Free energy of a four-state model with exclusions on the square lattice

Each site of the infinite square lattice is in one of the states a, b, c, d. Nearest neighbours may not form the pairs ad, bc, bd or cc, in either order. The states have activities (1, 1, 1, 3). Bound κ = lim Z^(1/N), where Z sums these weights on a rectangle of N sites with free boundaries. The free energy per site is −kT ln κ.

Bounds are rounded outwards (lower ones down, upper ones up), and the gaps between them come from the printed numbers.

Let λₙ and μₙ be the growth factors of Z per row on an open strip and on a cylinder, with rows of n sites. Building Z column by column instead uses a matrix S that is symmetric, because the weights are mirror symmetric. Rayleigh's principle for S, with half of a strip as trial vector, gives κ^(n−m) ≥ λₙ/λₘ for odd m < n, and tr Sⁿ gives κⁿ ≤ μₙ for even n (Calkin–Wilf).

Each growth factor is the top eigenvalue of a transfer matrix T. Rows equivalent under spatial symmetry form one class. Entry (i, j) sums the weights of all rows of class j that can follow one of class i. Rows that are forbidden, or that nothing can follow, are left out.

Strip of 1, on a, b, c, d: T = [1 1 1 0; 1 1 0 0; 1 0 0 3; 0 0 1 3] has the characteristic factor x⁴ − 5x³ + 2x² + 10x − 3, so λ₁ ≈ 3.8651.
Strip of 2, on aa, ab, ac, bb, cd, dd: T = [1 2 2 1 0 0; 1 2 1 1 0 0; 1 1 1 0 3 0; 1 2 0 1 0 0; 0 0 1 0 3 9; 0 0 0 0 6 9], so λ₂ ≈ 14.011. Closing it changes nothing, so μ₂ = λ₂.
Strip of 3, on aaa, aab, aac, aba, abb, aca, acd, bab, bac, bbb, cac, cdc, cdd, dcd, ddd: T = [1 2 2 1 2 1 0 1 2 1 1 0 0 0 0; 1 2 1 1 2 1 0 1 1 1 0 0 0 0 0; 1 1 1 1 1 1 3 0 0 0 0 0 0 0 0; 1 2 2 1 2 0 0 1 2 1 1 0 0 0 0; 1 2 1 1 2 0 0 1 1 1 0 0 0 0 0; 1 2 2 0 0 0 0 1 2 0 1 3 0 0 0; 0 0 1 0 0 0 0 0 1 0 1 3 9 0 0; 1 2 0 1 2 1 0 1 0 1 0 0 0 0 0; 1 1 0 1 1 1 3 0 0 0 0 0 0 0 0; 1 2 0 1 2 0 0 1 0 1 0 0 0 0 0; 1 0 0 1 0 1 6 0 0 0 0 0 0 9 0; 0 0 0 0 0 1 6 0 0 0 0 0 0 9 27; 0 0 0 0 0 0 3 0 0 0 0 0 9 9 27; 0 0 0 0 0 0 0 0 0 0 1 3 18 0 27; 0 0 0 0 0 0 0 0 0 0 0 3 18 9 27], so λ₃ ≈ 51.651.
Cylinder of 3, on aaa, aab, aac, abb, bbb, cdd, ddd: T = [1 3 3 3 1 0 0; 1 3 2 3 1 0 0; 1 2 2 1 0 0 0; 1 3 1 3 1 0 0; 1 3 0 3 1 0 0; 0 0 0 0 0 18 27; 0 0 0 0 0 27 27] has the characteristic factor x² − 45x − 243, so μ₃ = (45 + 9√37)/2 ≈ 49.872.
Cylinder of 4, on aaaa, aaab, aaac, aabb, abab, abac, abbb, acac, acdc, bbbb, cdcd, cddd, dddd: T = [1 4 4 4 2 4 4 2 0 1 0 0 0; 1 4 3 4 2 3 4 1 0 1 0 0 0; 1 3 3 2 1 2 1 1 3 0 0 0 0; 1 4 2 4 2 2 4 0 0 1 0 0 0; 1 4 2 4 2 2 4 1 0 1 0 0 0; 1 3 2 2 1 2 1 1 3 0 0 0 0; 1 4 1 4 2 1 4 0 0 1 0 0 0; 1 2 2 0 1 2 0 1 6 0 9 0 0; 0 0 1 0 0 1 0 1 6 0 9 27 0; 1 4 0 4 2 0 4 0 0 1 0 0 0; 0 0 0 0 0 0 0 1 6 0 9 54 81; 0 0 0 0 0 0 0 0 3 0 9 81 81; 0 0 0 0 0 0 0 0 0 0 18 108 81], so μ₄ ≈ 185.23.

Each eigenvalue lies between a Rayleigh quotient and the largest ratio (Tv)ᵢ/vᵢ of a positive vector (Collatz–Wielandt), and what follows uses those enclosures unrounded, or the exact values. The table takes the best m, and gives the least gap so far in ln κ over the estimated entropy, Δ ≈ 0.364 per site. The time at n = 5 includes finding μ₅.
n | m | κ ≥ | κ ≤ | gap/Δ | time
2 | 1 | 3.6250 | 3.7432 | 8.8% | <0.01 s
3 | 1 | 3.6556 | – | 6.5% | <0.01 s
4 | 3 | 3.6879 | 3.6892 | 0.097% | 0.01 s
5 | 3 | 3.6880 | – | 0.089% | 0.02 s
6 | 5 | 3.688079 | 3.688113 | 0.0025% | 0.07 s
7 | 5 | 3.688079 | – | 0.0025% | 0.06 s
8 | 7 | 3.6880796 | 3.6880809 | 9.7×10⁻⁵% | 2 s
9 | 7 | 3.6880796 | – | 9.7×10⁻⁵% | 2 s

Parity matters here: μ₃^(1/3) = 3.6809 is below κ.

Altogether 3.6880796 ≤ κ ≤ 3.6880809, so 1.30510588 ≤ ln κ ≤ 1.30510625. With all weights raised to the powers 1 ∓ 0.002, μ₈ gives κ ≤ 3.6811472 and κ ≤ 3.6950291. As ln κ is convex in that power, chords to κ ≥ 3.6880796 bound its slope, the mean log weight per site: 0.94072 ≤ ⟨ln w⟩ ≤ 0.94128. So the entropy has 0.36382 ≤ ln κ − ⟨ln w⟩ ≤ 0.36439.